Quenched free energy of a disordered frustrated Ising chain

Ising spins ± sit on an infinite chain. A step adds a spin, with weight x if it equals the last one, times y if it differs from the one before that. Steps are independently of type A with y = 1 or B with y = 6, with probabilities 3/4 and 1/4, and x = 3 throughout. Bound γ = lim ⟨ln Z⟩/N = −βf per step.

Bounds are rounded outwards (lower ones down, upper ones up), as are the least and greatest ratios below. Gaps come from the printed numbers.

The state is the last two spins, equal or not. From the old state (row) to the new (column), the transfer matrices are A = [3 1; 3 1] and B = [3 6; 18 1].

By Jensen, averaging Z itself bounds γ from above: (3/4)A + (1/4)B = [12 9; 27 4]/4 has the characteristic polynomial 16λ² − 64λ − 195 and top eigenvalue (8 + √259)/4 ≈ 6.0234, so γ ≤ 1.7957. Multiplying each type's matrix by some c > 0 only adds ⟨ln c⟩ to γ, but can improve this annealed bound (Morita). Annealing shifts the types' frequencies to 0.489 and 0.511, and c = (3, 1) counters that. It gives [30 15; 45 10]/4, with eigenvalue (20 + 5√31)/4 ≈ 11.9597, and subtracting (3/4) ln 3 leaves γ ≤ 1.6576. Such weights on runs of 2, 3 and 4 steps give 1.657409, 1.6573896 and 1.6573875. From below, ln Z is convex in the entries' logarithms, so each entry may be replaced by its geometric mean: [3 1.5651; 4.6953 1] has eigenvalue 4.8894, and γ ≥ 1.5870.

End the product of matrices with the column e = (1, 1), which doesn't change γ. A step M after the k steps W multiplies Z by a weighted mean of the ratios of WMe's components to We's, whatever came earlier. So the mean logarithms of the least and greatest ratio bound γ.
k = 0: Ae = (4, 4): 4; Be = (9, 19): 9 to 19. So (3/4) ln 4 + (1/4) ln 9 ≤ γ ≤ (3/4) ln 4 + (1/4) ln 19, or 1.589 ≤ γ ≤ 1.776.
k = 1: AAe = (16, 16): 4; ABe = (46, 46): 23/2; BAe = (36, 76): 4; BBe = (141, 181): 181/19 to 47/3. So (3/4) ln 4 + (3/16) ln(23/2) + (1/16) ln(181/19) ≤ γ ≤ (3/4) ln 4 + (3/16) ln(23/2) + (1/16) ln(47/3), or 1.638 ≤ γ ≤ 1.670.
k = 2: AAAe = (64, 64): 4; AABe = (184, 184): 23/2; ABAe = (184, 184): 4; ABBe = (604, 604): 302/23; BAAe = (144, 304): 4; BABe = (414, 874): 23/2; BBAe = (564, 724): 4; BBBe = (1509, 2719): 503/47 to 15.023. The unrounded ratios give 1.6553 ≤ γ ≤ 1.6607.
k = 3: AAAAe = (256, 256): 4; AAABe = (736, 736): 23/2; AABAe = (736, 736): 4; AABBe = (2416, 2416): 302/23; ABAAe = (736, 736): 4; ABABe = (2116, 2116): 23/2; ABBAe = (2416, 2416): 4; ABBBe = (7246, 7246): 11.996 to 11.997; BAAAe = (576, 1216): 4; BAABe = (1656, 3496): 23/2; BABAe = (1656, 3496): 4; BABBe = (5436, 11476): 302/23; BBAAe = (2256, 2896): 4; BBABe = (6486, 8326): 23/2; BBBAe = (6036, 10876): 4; BBBBe = (20841, 29881): 10.989 to 13.812. The unrounded ratios give 1.65684 ≤ γ ≤ 1.65774.

Gaps are relative to the plain annealed bound's excess over the last row's midpoint, 0.138.
k | sequences | γ ≥ | γ ≤ | gap | time
3 | 16 | 1.65684 | 1.65774 | 0.65% | <0.01 s
4 | 32 | 1.65732 | 1.65749 | 0.12% | <0.01 s
5 | 64 | 1.657371 | 1.657398 | 0.020% | <0.01 s
6 | 128 | 1.6573854 | 1.6573899 | 0.0033% | <0.01 s
7 | 256 | 1.65738666 | 1.65738741 | 0.00054% | <0.01 s

The periodic chain AABA = [552 184; 552 184] grows at 1.6503 per step, below γ. Long pure stretches, with eigenvalues 4 and 2 + √109, give 1.6700, above γ.